Temple's bound with a proved gap for an open sawtooth chain of 5 triangles in the Hubbard model

The 11 sites have one orbital each, and the 15 bonds are 1–2–3–4–5–6, 1–7, 2–7, 2–8, 3–8, 3–9, 4–9, 4–10, 5–10, 5–11 and 6–11. The Hamiltonian is H = −t Σ hᵢⱼ + U Σ nᵢ↑nᵢ↓, where hᵢⱼ = Σσ (c†ᵢσ cⱼσ + h.c.) hops along a bond. Here t = −1 and U = 1, so energies are in units of |t|.

With four electrons and total spin 0, this finite lattice model has 1,210 multiplets, with energies E₀ ≤ E₁ ≤ …. We bound E₀ from both sides, using only products of the Hamiltonian with vectors.

Bounds are rounded outwards: lower ones (including Temple's ρ) down, and upper ones (the mean energies) up. Differences and percentages come from the printed numbers.

Temple's inequality says that a state with mean energy m and variance σ² gives E₀ ≥ m − σ²/(ρ − m), provided that m < ρ ≤ E₁. It follows from ⟨(H − E₀)(H − ρ)⟩ ≥ 0. A Ritz value for E₁ is an upper bound, so it can't serve as ρ. But the repulsion is positive, so no level Eⱼ falls as U grows, and at U = 0 all are known. The one-electron levels are −1.8723, −1.5937, −1.3703, −1.2648, −1 (twice), 0.2010, 0.7968, 1.6308, 2.4458 and 3.0266. Listing their occupations from the lowest up, the free singlets begin:

level | occupations | energy
E₀ | 22 | −6.9320
E₁ | 211 | −6.7086
E₂ | 2101 | −6.6031
E₃ | 202 | −6.4852
E₄ | 121 | −6.4300
E₅ | 2011 | −6.3797
E₆–E₇ | 21001, 210001 | −6.3383
E₈ | 1201 | −6.3245
E₉ | 2002 | −6.2742
E₁₀ | 112 | −6.2066
E₁₁–E₁₂ | 20101, 201001 | −6.1149
E₁₃–E₁₄ | 1111 | −6.1011
E₁₅–E₁₆ | 12001, 120001 | −6.0597
E₁₇–E₁₈ | 20011, 200101 | −6.0094

The free E₁ gives ρ = −6.709, but at U = 1 the best trial state has m = −6.396318, which is above it. So start from E₁₇ ≥ −6.010 and raise U in steps, with the start and the steps planned from the numerical low spectrum up to the final U. Eⱼ ≥ x means that at most j levels lie below x, so finding i of them in a window under x leaves at most j − i below the window, there and at all larger U. Residuals verify each value to 10⁻⁴ (0.03 s in all, without the planning).

U | known | eigenvalues found below that | conclusion
0.1 | E₁₇ ≥ −6.010 | −6.0222, −6.0222, −6.0355, −6.0474, −6.0772, −6.0772 | E₁₁ ≥ −6.078
0.2 | E₁₁ ≥ −6.078 | −6.0868 | E₁₀ ≥ −6.087
0.3 | E₁₀ ≥ −6.087 | −6.1048, −6.1617, −6.2065, −6.2107, −6.2107, −6.2541 | E₄ ≥ −6.255
0.45 | E₄ ≥ −6.255 | −6.2607 | E₃ ≥ −6.261
0.75 | E₃ ≥ −6.261 | −6.2779, −6.2840 | E₁ ≥ −6.285

So ρ = −6.285 is valid at U = 1, whereas such a chain from E₁₁ or E₁₅ is estimated to end near −6.39 or −6.36. The trial states are Lanczos vectors grown from the free ground singlet, which has Σ⟨nᵢ↑nᵢ↓⟩ = 4×0.0034 + 2×0.1794 + 2×0.1379 + 2×0.0009 + 0.0132 = 0.6632, and so m ≈ −6.9320 + 1×0.6632. The tridiagonal matrix begins with −6.27, −0.76, −0.74, 0.95, 5.50 on its diagonal and 0.64, 2.86, 3.16, 5.07 beside it. Lehmann's bound is Temple's for the vector of the same Krylov space that makes it highest. Widths are shares of the 0.128 that m gains in all.

Lanczos steps | m ≥ E₀ | σ² | ρ − m | Temple | width | Lehmann | width
0 | −6.268 | 0.405 | −0.017 | no bound | – | no bound | –
1 | −6.3409 | 0.105 | 0.0559 | −8.22 | 1468% | −7.91 | 1226%
2 | −6.365 | 0.0588 | 0.080 | −7.10 | 574% | −6.82 | 355%
3 | −6.3777 | 0.0604 | 0.0927 | −7.03 | 510% | −6.63 | 197%
4 | −6.3866 | 0.0232 | 0.1016 | −6.62 | 182% | −6.50 | 89%
6 | −6.392 | 0.00709 | 0.107 | −6.459 | 52% | −6.424 | 25%
8 | −6.3949 | 0.00304 | 0.1099 | −6.423 | 22% | −6.4046 | 7.6%
10 | −6.39582 | 0.000785 | 0.11082 | −6.4030 | 5.6% | −6.3988 | 2.3%
12 | −6.3961 | 0.000395 | 0.1111 | −6.3997 | 2.8% | −6.3973 | 0.94%
15 | −6.39627 | 0.000087 | 0.11127 | −6.39706 | 0.62% | −6.39654 | 0.21%
20 | −6.396318 | 0.000012 | 0.111318 | −6.39643 | 0.088% | −6.396348 | 0.023%

Taking E₀ ≈ −6.396318, after four steps the upper bound is off by 0.0097 and Temple's by 0.22. The inequality allows the admixed states to sit at ρ, 0.111 above E₀, while their typical excitation energy σ²/(m − E₀) is 0.0232/0.0097 ≈ 2.4. The numerical E₁ ≈ −6.221 in place of ρ would narrow Temple's last bracket by a factor of 1.57. Temple's last bound is −6.39643, and Lehmann's best gives −6.396348 ≤ E₀ ≤ −6.396318. This singlet is nondegenerate, with the next at least 0.111318 higher.